Quantum bond vibrations in an acyclic C₁₃H₁₅⁻ skeleton

In a Su–Schrieffer–Heeger model without Coulomb terms, 14 π electrons in all, each of spin ½, move on 13 carbon atoms, bonded along 1–2–3–4–5–6–7–8–9, 3–12–13, 4–11, 7–10. The one-electron matrix h has −t on each of the 12 bonds, and each t is the coordinate of its own untruncated oscillator, with the potential (t − 1)²/κ and the quantum ω. In units of an unstrained bond's hopping, κ = 0.5 and ω = 0.1. Enclose the ground energy E, counted from the free oscillators' zero-point energy.

Bounds are rounded outwards (lower ones down, upper ones up), and both terms of a bond's energy are rounded so as to lower it. The tables' gaps come from the printed numbers.

At t = 1, det(x + h) = x(x − 1)(x + 1)(x¹⁰ − 11x⁸ + 41x⁶ − 60x⁴ + 31x² − 4). The occupied Hückel levels are −2.173, −1.897, −1.344, −1.000, −0.827, −0.437, 0, which before rounding give −15.354. A Lewis structure that doubles 2–3, 4–11, 5–6, 7–10, 8–9, 12–13, at t = 1.5, gives E ≤ −6·2.5 = −15.

At any geometry the electrons' energy is at least −tr|X| + μ, with X = h − μ, and tr|X| ≤ tr(A + XA⁻¹X)/2 for every matrix A > 0. That is quadratic in the t's, so H lies above a set of softened harmonic oscillators. For μ = 0 and a diagonal A, each atom adds −A/2. A bond gains −ct², with c the mean of 1/A on its two atoms, and its ground energy is −c/(1 − κc) + (ω/2)(√(1 − κc) − 1).
A = 1.9, as in McClelland's bound, gives E ≥ −13·0.95 − 12(0.7143 + 0.0071) = −21.0068. Better, take A = 1.4 on the five atoms with one bond, 1.9 on the five atoms with two bonds and 2.3 on the three atoms with three bonds:
three bonds of type 1–2: c = 165/266, 1 − κc = 367/532, energy −0.8992 − 0.0085
two bonds of type 1–3: c = 185/322, 1 − κc = 459/644, energy −0.8062 − 0.0078
one bond of type 2–2: c = 10/19, 1 − κc = 14/19, energy −0.7143 − 0.0071
five bonds of type 2–3: c = 210/437, 1 − κc = 332/437, energy −0.6326 − 0.0065
one bond of type 3–3: c = 10/23, 1 − κc = 18/23, energy −0.5556 − 0.0058
So E ≥ −(5·1.4 + 5·1.9 + 3·2.3)/2 − 3·0.9077 − 2·0.814 − 1·0.7214 − 5·0.6391 − 1·0.5614 = −20.5294.

From above, relaxing the bonds to t = 1 + κp, with p the bond order, moves the levels to −2.77, −2.45, −1.81, −1.42, −1.22, −0.72, 0, at an elastic cost of 2.742. From the unrounded levels, that determinant gives E ≤ −18.060, and mixing in states with one phonon and one electron–hole pair gives E ≤ −18.088 (30 ms). The unrounded levels' HOMO–LUMO gap goes from 0.437 to 0.717. The tables give upper minus lower bound relative to the upper bound's gain over Hückel, here 2.734. The choice A = |X|, with μ at the Fermi level, makes the inequality exact at one geometry. At the relaxed one its diagonal is 1.29, 1.81, 1.87, 2.09, 1.68, 1.68, 2.08, 1.78, 1.37, 1.22, 1.18, 1.81, 1.29. The first two rows are worked above, and each later bound is a separate certificate with a full matrix A.
A | E ≥ | gap
a number | −21.0068 | 107%
by number of bonds | −20.5294 | 89%
|X| with every t ≈ 1.32 | −18.638 | 20%
|X| at the relaxed geometry | −18.218 | 4.8%
optimized (30 ms) | −18.213 | 4.6%

At the relaxed geometry the comparison potential touches the true one and is convex, so for classical nuclei that geometry is the global minimum (to 10⁻⁶ in energy). The optimized A leaves frequencies of 0.62, 0.63, 0.64, 0.66, 0.71, 0.74, 0.77, 0.83, 0.84, 0.85, 0.87, 0.88 times ω. Against the determinant it loses 0.153, 2.6% of that in the potential's minimum and 97.4% in zero-point energy, while the phonon admixture gains 0.028. Uncertified:
bonds | Hückel p | relaxed t | mean t in the lower bound
1–2, 12–13 | 0.83 | 1.42 | 1.42
2–3, 3–12 | 0.51 | 1.24 | 1.24
3–4 | 0.45 | 1.22 | 1.22
4–5, 6–7 | 0.43 | 1.19 | 1.19
4–11 | 0.75 | 1.39 | 1.39
5–6 | 0.82 | 1.43 | 1.42
7–8 | 0.40 | 1.17 | 1.18
7–10 | 0.80 | 1.43 | 1.42
8–9 | 0.91 | 1.47 | 1.46

one change | range of relaxed t | E ≥, relaxed A | E ≥, optimized A | E ≤ | gap
ω = 0.03 | as above | −18.108 | −18.108 | −18.069 | 1.4%
ω = 0.3 | as above | −18.532 | −18.498 | −18.137 | 13%
ω = 0.5 | as above | −18.845 | −18.764 | −18.178 | 21%
ω = 1 | as above | −19.630 | −19.379 | −18.259 | 39%
κ = 0.1 | 1.04 to 1.09 | −15.927 | −15.927 | −15.896 | 5.7%
κ = 0.2 | 1.08 to 1.18 | −16.499 | −16.498 | −16.441 | 5.2%
κ = 0.3 | 1.11 to 1.28 | −17.071 | −17.069 | −16.988 | 5.0%
κ = 1.2 | 1.35 to 2.15 | unstable | −22.251 | −22.004 | 3.7%
κ = 1.5 | 1.40 to 2.44 | unstable | −24.002 | −23.707 | 3.5%